Choosing N-representability conditions beyond P, Q and G: 6 electrons in 7 orbitals of vinyllithium with its C3–H6 bond stretched to 1.25 Å

Vinyllithium (C₂H₃Li, SMILES [Li]C=C, with its heavy atoms numbered from the left), with its C3–H6 bond stretched from 1.09 to 1.25 Å. Bond lengths in Å: Li–C2 1.88; C2–C3 1.33. We keep 6 electrons in 7 localized RHF/6-31G* orbitals, and freeze the other 12. Filled in the mean field: 1 = σ(C2–C3), 2 = σ(Li–C2), 3 = σ(C3–H6). Empty: 4 = p(Li), 5 = σ*(C3–H6), 6 = σ*(Li–C2), 7 = σ*(C2–C3).

H = Σ h_pq E_pq + ½ Σ (pq|rs)(E_pq E_rs − δ_qr E_ps), where E_pq = a_p†a_q + b_p†b_q, and a and b annihilate up and down electrons. Our bounds are for this finite model, defined by these rounded integrals, with h_pq = h_qp, (pq|rs) = (qp|rs) = (rs|pq) and all others zero. Repulsion integrals under 10 were replaced by their mean field. All energies are in millihartree.
h11 = −3158, h22 = −2232, h33 = −2390, h44 = −1030, h55 = −1772, h66 = −1233, h77 = −1859, h12 = −71, h13 = −97, h15 = 3, h16 = 27, h17 = −3, h23 = 100, h25 = 12, h26 = 326, h27 = −113, h35 = −282, h36 = 28, h37 = 86, h56 = −2, h57 = 57, h67 = 53
(11|11) = 764, (11|22) = 424, (11|33) = 384, (11|44) = 199, (11|55) = 419, (11|66) = 273, (11|77) = 680, (22|22) = 573, (22|33) = 224, (22|44) = 218, (22|55) = 242, (22|66) = 332, (22|77) = 440, (33|33) = 633, (33|44) = 149, (33|55) = 601, (33|66) = 180, (33|77) = 388, (44|44) = 213, (44|55) = 153, (44|66) = 198, (44|77) = 197, (55|55) = 617, (55|66) = 188, (55|77) = 422, (66|66) = 247, (66|77) = 280, (77|77) = 662
(12|12) = 24, (13|13) = 13, (15|15) = 20, (17|17) = 140, (25|25) = 11, (26|26) = 59, (27|27) = 28, (35|35) = 158, (37|37) = 17, (46|46) = 28, (57|57) = 23
(11|12) = −14, (11|15) = −22, (11|23) = −25, (11|26) = −83, (11|27) = 40, (11|35) = 108, (11|37) = −29, (22|12) = 30, (22|13) = −11, (22|15) = −12, (22|16) = −13, (22|17) = 82, (22|25) = 46, (22|26) = −107, (22|35) = 40, (22|37) = −21, (22|56) = −22, (33|12) = −24, (33|13) = 21, (33|15) = 27, (33|17) = −75, (33|25) = −37, (33|26) = −27, (33|27) = 26, (33|36) = −28, (33|56) = 23, (44|35) = 20, (55|12) = −22, (55|13) = 15, (55|15) = 19, (55|17) = −85, (55|25) = −36, (55|26) = −31, (55|27) = 28, (55|36) = −26, (55|56) = 23, (66|12) = 11, (66|17) = 36, (66|25) = 19, (66|26) = −34, (66|35) = 21, (77|12) = −11, (77|15) = −17, (77|23) = −20, (77|26) = −93, (77|27) = 26, (77|35) = 110, (77|37) = −22, (77|67) = 10
(12|13) = −10, (12|17) = 19, (12|27) = 11, (13|15) = 14, (13|17) = −13, (13|35) = 10, (13|57) = −12, (15|37) = −10, (15|57) = −17, (17|25) = 22, (17|26) = −34, (17|27) = −15, (17|35) = −37, (17|56) = −10, (17|57) = −12, (23|35) = −16, (24|46) = 11, (25|26) = −13, (27|35) = 11, (27|67) = −11, (35|36) = 10, (35|56) = −14, (37|57) = 16

How cheaply can we bound the energy E of the lowest singlet to within 0.7? The variational 2-RDM (two-electron reduced density matrix) lower bound, or bootstrap, is a semidefinite program. Its unknowns are the one- and two-body moments (expectation values), and it minimizes ⟨H⟩ under conditions that the true state meets. The moments that it finds, the minimizer, need not be those of any state. They can be taken real, and averaged over spin rotations and the changes of orbitals' signs that leave H unchanged. We start with the sum rules ⟨N⟩ = 6, ⟨E_pq N⟩ = 6⟨E_pq⟩ and ⟨S²⟩ = 0, and with ⟨O†O⟩ ≥ 0 for every O that removes two electrons (the P condition), adds two (Q) or moves one (G). At each step we try further conditions, going on to larger ones, up to a limit, if none gains much. We shortlist them by their results, and from that list keep the cheapest that meets the target, or else the cheapest that gains at least two thirds as much as the best.

For orbital 1, say, α1 = a1†a1, β1 = b1†b1, α1′ = 1 − α1, n1 = E11, m1 = 2 − n1, S1 is its spin, and s1 and d1 project on single and double occupation. A configuration lists the number of electrons in each orbital. The upper bound comes from a truncated configuration-interaction (CI) trial state, here CISD (up to two electrons moved from 2220000), at −9571.09. Its main configurations, with their weights rounded down, are 2220000 97.7%, 2200200 1.1%, 2020020 0.38%, 0220002 0.27%, 1120011 0.10%, 1210101 0.06%. We build several such states with the help of full CI, which is affordable here, and pick one with a small error. Full CI also guides the search, by showing how much is left to gain. Numbers are computed in floating point unless they are called proved. Proved bounds are rounded outwards. Unproved energies and gains can be off by 1 in their last digit, as we round them so that they add up. Working uses the printed numbers, an expectation value given without working uses the unrounded moments, and a 0 may be a small number rounded.

Step 1. P, Q and G give −9573.97, which leaves a gap of 2.88. We show a few of the moments, rounded, in units of 10⁻⁵. We mostly pick ones that differ a lot from the trial state's, or that a test below depends on.
moment | meaning | trial state | minimizer
d7 | σ*(C2–C3) doubly occupied | 312 | 396
m2m3 | holes in σ(Li–C2) times holes in σ(C3–H6) | 25 | 1158
m3n6 | holes in σ(C3–H6) times electrons in σ*(Li–C2) | 35 | 1213
S1·S7 | spin correlation of σ(C2–C3) and σ*(C2–C3) | −142 | −160
S3·S7 | spin correlation of σ(C3–H6) and σ*(C2–C3) | 16 | 53
E62² | a pair from σ(Li–C2) to σ*(Li–C2) | −12341 | −14454
E71² | a pair from σ(C2–C3) to σ*(C2–C3) | −10373 | −11256
Against the trial state, the minimizer changes the terms of H that move no electrons by +4.49. Among the others, it saves most on moving a pair from σ(Li–C2) to σ*(Li–C2) (−1.25), then a pair from σ(C2–C3) to σ*(C2–C3) (−1.24), then a pair from σ(C3–H6) to σ*(C3–H6) (−1.21).
With K = n4 + n5 + n6 + n7 electrons excited, ⟨K(K − 1)⟩/⟨K⟩ would be 1 for double excitations alone. It is 0.99 in the trial state and 1.83 in the minimizer, whose excitations come in larger bunches.

To find the numbered tests, we scan thousands of simple inequalities at the minimizer, and pick a few that it breaks, favouring short ones with a large estimated gain.

(1) W = 5 S1·S7 − 3 S3·S7 vanishes unless σ*(C2–C3) has an unpaired electron. If only orbital 1 has one too, W ≥ −15/4, and if only 3 has, W ≥ −¾. If both have, W is ½ in the quartet and −4 or 3 in the doublets. So W ≥ −4 s7.
⟨4 s7 + 5 S1·S7 − 3 S3·S7⟩ = 4(188) + 5(−160) − 3(53) = −207, which is impossible. The trial state gives 128. Mixing in 207/335 ≈ 62% of the trial state would repair it, so alone it can close at most that much of the gap.

(2) The spin of σ(C2–C3) can couple to σ*(C2–C3) only while that holds one electron, and S1·S7 is −¾ in a singlet and ¼ in a triplet. So S1·S7 ≥ −¾ s7.
⟨¾ s7 + S1·S7⟩ = ¾(188) + (−160) = −19, which is impossible. The trial state gives 24.

Erdahl's T1 condition is ⟨O†O + OO†⟩ ≥ 0 for any sum O of products of three annihilators. The three-body terms cancel. T2 is like T1, but for products of a creator followed by two annihilators. Braces limit O to some orbitals. Three sets in braces give the orbitals for each of O's three factors. Doublet or quartet limits O to that spin. We can ask that a few orbitals have a positive reduced density matrix, with only the electron numbers and spins that the other orbitals can complete. Its higher moments are new unknowns, shared with any other condition on those orbitals.
A condition's cost is its number of Lagrange multipliers: one for an equation or inequality, and r(r + 1)/2 for each spin block with r rows, which makes 3724 for P, Q and G. Its least eigenvalue is that of its matrix at the current minimizer, in the moments' units, with a row for each distinct product of operators. Its gain is the rise in the bound when we add it and solve again. A density matrix has a row for each allowed state. Higher moments are chosen to make the least eigenvalue as large as possible, even where kept conditions share them.
To search for good orbitals for a type of condition, we estimate the gains of many choices, solve with up to three of the most promising, and list the best. Other candidates may just take the orbitals of a numbered test. In all we solve with 14 conditions, and list 7.
condition | cost | least eigenvalue | gain
(1) alone | 1 | – | 0.04
(2) for every choice of orbitals | 42 | – | 0.03
quartet T2 on {1,6,7} | 45 | −85 | 0.13
density matrix of {1,3,7} | 105 | −7.8 | 0.19
density matrix of {1,2,7} | 105 | −4.4 | 0.27
quartet T1 on {1,2,3,5,6,7} | 210 | −128 | 0.45
T2 on {5,7}†{5,7}{1,3,5} | 308 | −102 | 0.40
We keep quartet T1 on {1,2,3,5,6,7}, and the gap falls to 2.43.

Step 2. The unit is now 10⁻⁴.
moment | meaning | trial state | minimizer
d7 | σ*(C2–C3) doubly occupied | 31 | 39
m2m3 | holes in σ(Li–C2) times holes in σ(C3–H6) | 3 | 150
n5n6 | electrons in σ*(C3–H6) times electrons in σ*(Li–C2) | 4 | 150
S3·S7 | spin correlation of σ(C3–H6) and σ*(C2–C3) | 2 | 8
E53² | a pair from σ(C3–H6) to σ*(C3–H6) | −2164 | −2239
⟨K(K − 1)⟩/⟨K⟩ is 1.99, against 0.99 in the trial state.

(3) The spin of σ*(C2–C3) can couple to σ(C3–H6) only while that holds one electron. So S3·S7 ≤ ¼ s3.
⟨¼ s3 − S3·S7⟩ = ¼(12) − 8 = −5, which is impossible. The trial state gives 0.9. So alone it can close at most 5/5.9 ≈ 85% of the gap.

(4) This tests the amplitude for moving two electrons from σ(C2–C3) and σ*(C3–H6) to σ(C3–H6) and σ*(C2–C3) with the T2 operators u = b7†a1a7, v = b7†a3a5 and w = b5†a3a7, writing (u,v) for ⟨u†v + vu†⟩.
(u,u) = ⟨α1α7β7′ + α1′α7′β7⟩ = ⟨α7 − α1′α7 + α1′β7 − α7β7⟩ = 48 − 46 + 36 − 39 = −1, which is already impossible
(v,v) = ⟨α3α5β7′ + α3′α5′β7⟩ = ⟨α5 − α3′α5 + α3′β7 − α5β7⟩ = 138 − 134 + 21 − 18 = 7
(w,w) = ⟨α3β5′α7 + α3′β5α7′⟩ = ⟨α7 + α3′β5 − α3′α7 − β5α7⟩ = 48 + 131 − 15 − 18 = 146
(u,v) = ⟨a1†a7†a5a3⟩ = 0
(u,w) = ⟨−a3†b7†b5a1⟩ = −23
(v,w) = ⟨−a7†b7†b5a5⟩ = −19
For O = 6u + 2v + w, (O,O) = 36(−1) + 4(7) + 146 + 24(0) + 12(−23) + 4(−19) = −214, which is impossible. The trial state gives 81. So alone it can close at most 214/295 ≈ 73% of the gap.

T2′ extends T2 by letting each of its two squares add its own single annihilators, on any of the same orbitals, to O.
We solve with 16 conditions, and list 8.
condition | cost | least eigenvalue | gain
(3) alone | 1 | – | 0.03
(4) alone | 1 | – | 0.25
(3) for every choice of orbitals | 42 | – | 0.03
T2′ on {3,7} | 81 | −9.4 | 0.02
density matrix of {1,3,7} | 105 | −0.80 | 0.18
quartet T1 on {1,2,3,4,5,6} | 210 | 0.01 | 0.00
quartet T2 on {1,3,5,7} | 300 | −12 | 0.64
T2 on {5,7}†{5,7}{1,3,5} | 308 | −11 | 0.39
We keep quartet T2 on {1,3,5,7}, and the gap falls to 1.79.

Step 3.
moment | meaning | trial state | minimizer
m2m3 | holes in σ(Li–C2) times holes in σ(C3–H6) | 3 | 141
m3n5 | holes in σ(C3–H6) times electrons in σ*(C3–H6) | 493 | 522
m3n6 | holes in σ(C3–H6) times electrons in σ*(Li–C2) | 4 | 133
E53² | a pair from σ(C3–H6) to σ*(C3–H6) | −2164 | −2216
E62² | a pair from σ(Li–C2) to σ*(Li–C2) | −1234 | −1396
⟨K(K − 1)⟩/⟨K⟩ is 1.79, against 0.99 in the trial state.

(5) This tests the amplitude for moving an electron from σ(Li–C2) to σ*(C3–H6) with the T2 operators u = b2†a3a5, v = b5†a3a5 and w = b2†a2a3.
(u,u) = ⟨β2′α3α5 + β2α3′α5′⟩ = ⟨α3′ − β2′α3′ + β2′α5 − α3′α5⟩ = 135 − 36 + 34 − 132 = 1
(v,v) = ⟨α3α5β5′ + α3′α5′β5⟩ = ⟨α5 − α3′α5 + α3′β5 − α5β5⟩ = 136 − 132 + 129 − 129 = 4
(w,w) = ⟨α2β2′α3 + α2′β2α3′⟩ = ⟨β2′ − α2′β2′ + α2′α3′ − β2′α3′⟩ = 70 − 59 + 35 − 36 = 10
(u,v) = ⟨b5†b2α3′ − b5†b2α5⟩ = −4 − 1 = −5
(u,w) = ⟨−a5†a2β2′ + a5†a2α3′⟩ = −5 + (−1) = −6
(v,w) = ⟨a2†b5†b2a5⟩ = 3
For O = 4u + 2v + w, (O,O) = 16(1) + 4(4) + 10 + 16(−5) + 8(−6) + 4(3) = −74, which is impossible. The trial state gives 71.

We solve with 29 conditions, and list 11.
condition | cost | least eigenvalue | gain
T2 on {2,5}†{3}{5,6} | 46 | −3.9 | 0.02
T2 on {2,5}†{3}{2,5} | 46 | −3.8 | 0.02
T2′ on {1,2} | 81 | 6.8 | 0.00
density matrix of {2,3,5} | 105 | −2.0 | 0.13
T1 on {1,2,6,7} | 220 | −7.7 | 0.16
quartet T2 on {1,2,6,7} | 300 | −6.9 | 0.13
T2 on {5,7}†{5,7}{1,3,5} | 308 | 0.31 | 0.00
T2 on {2,3,5,6}†{3,5}{2,3,5} | 606 | −27 | 0.08
T2′ on {2,3,5} | 606 | −40 | 0.07
T1 on {1,2,5,6,7} | 875 | −11 | 0.40
T2 on {1,2,3,5,6}†{2,3}{2,5,6} | 1865 | −8.3 | 0.10
The last addition has cut the gain of T2 on {5,7}†{5,7}{1,3,5} from 0.39 to 0.00. We keep T1 on {1,2,5,6,7}, and the gap falls to 1.39.

Step 4.
moment | meaning | trial state | minimizer
m2m3 | holes in σ(Li–C2) times holes in σ(C3–H6) | 3 | 111
m2n5 | holes in σ(Li–C2) times electrons in σ*(C3–H6) | 13 | 115
m3n6 | holes in σ(C3–H6) times electrons in σ*(Li–C2) | 4 | 100
E53² | a pair from σ(C3–H6) to σ*(C3–H6) | −2164 | −2219
E62² | a pair from σ(Li–C2) to σ*(Li–C2) | −1234 | −1368
Against the trial state, the minimizer changes the terms of H that move no electrons by +3.18. Among the others, it saves most on moving a pair from σ(C3–H6) to σ*(C3–H6) (−0.88), then a pair from σ(Li–C2) to σ*(Li–C2) (−0.79), then a pair from σ(C2–C3) to σ*(C2–C3) (−0.53).
⟨K(K − 1)⟩/⟨K⟩ is 1.60, against 0.99 in the trial state.

Three-positivity is ⟨O†O⟩ ≥ 0 for every O with terms of degree one and three, with the three-body moments as new unknowns.
We solve with 16 conditions, and list 9.
condition | cost | least eigenvalue | gain
T1 on {1,2,6,7} | 220 | 0.46 | 0.00
quartet T2 on {2,3,5,6} | 300 | −7.8 | 0.05
quartet T1 | 630 | −0.04 | 0.00
density matrix of {1,3,5,7} | 902 | −0.09 | 0.18
three-positivity on {2,3,5} | 1094 | −23 | 0.05
T2 on {2,3,5,7}†{2,3,5}{3,5,6} | 1896 | −18 | 0.05
T1 on {1,3,5,6}{1,2,3,6,7}{2,3,5,6,7} | 2556 | −12 | 0.40
T1 on {1,2,3,5,6,7} | 2695 | −13 | 0.44
quartet T2 on {1,2,3,5,6}†{1,3,5,6,7}{2,3,5,6,7} | 2850 | −10 | 0.27
We keep T1 on {1,3,5,6}{1,2,3,6,7}{2,3,5,6,7}, and the gap falls to 0.99.

Step 5. The unit is now 10⁻⁵.
moment | meaning | trial state | minimizer
d4 | p(Li) doubly occupied | 0 | 18
m2m3 | holes in σ(Li–C2) times holes in σ(C3–H6) | 25 | 675
m3n6 | holes in σ(C3–H6) times electrons in σ*(Li–C2) | 35 | 608
S3·S4 | spin correlation of σ(C3–H6) and p(Li) | 0 | −18
E53² | a pair from σ(C3–H6) to σ*(C3–H6) | −21639 | −22137
⟨K(K − 1)⟩/⟨K⟩ is 1.35, against 0.99 in the trial state.

(6) X = α3′ + β4 − α4 takes integer values, so X(X − 1) ≥ 0.
⟨½X(X − 1)⟩ = ⟨α4 − α3′α4 + α3′β4 − α4β4⟩ = 24 − 20 + 8 − 18 = −6, which is impossible. The trial state gives 0.

We solve with 13 conditions, and list 10.
condition | cost | least eigenvalue | gain
density matrix of {3,4} | 15 | −1.4 | 0.00
(6) for every choice of orbitals | 42 | – | 0.00
quartet T1 | 630 | 0 | 0.00
density matrix of {2,3,5,6} | 902 | −3.9 | 0.05
density matrices of {2,3,5,6} and {2,3,5,7} | 1804 | −4.0 | 0.08
T1 on {1,2,3,5,6,7} | 2695 | −8.9 | 0.04
quartet T2 on {1,2,3,5,6,7} | 4095 | −13 | 0.12
all of T1 | 6958 | −16 | 0.07
T2 on {1,2,5,6,7}†{1,2,5}{1,2,3,5,6,7} | 11010 | −24 | 0.08
T2′ on {1,2,3,5,6,7}†{1,2,5,6,7}{1,2,3,5,6,7} | 28848 | −182 | 0.40
We keep T2′ on {1,2,3,5,6,7}†{1,2,5,6,7}{1,2,3,5,6,7}, and the gap falls to 0.59.

These five additions cost 32789, and meet the target. Leaving out each addition in turn would lose 0.00, 0.00, 0.00, 0.00 and 0.40. So T1 on {1,3,5,6}{1,2,3,6,7}{2,3,5,6,7}, the costliest that the target can spare, could now be dropped, which would save 2556 and leave a gap of 0.59. For comparison, P, Q and G would leave 0.92 with all of T1 at a cost of 6958, or 0.58 with all of T2′ at a cost of 74781.

For the conditions that we kept, the Lagrange multipliers write H as a constant plus terms with nonnegative expectation values (a sum-of-squares certificate, too long to print). Rounding them and the trial state, checking in exact arithmetic and rounding the result outwards proves −9571.68 ≤ E ≤ −9571.09.
Evaluating the certificate in the trial state shows where the remaining gap is, rounded so as to add up: 0.03 in P, 0.01 in Q, 0.07 in G and 0.48 in T2′ on {1,2,3,5,6,7}†{1,2,5,6,7}{1,2,3,5,6,7}. The other conditions have under 0.01 each. Full CI gives −9571.64, so 0.55 of the gap is the trial state's own error.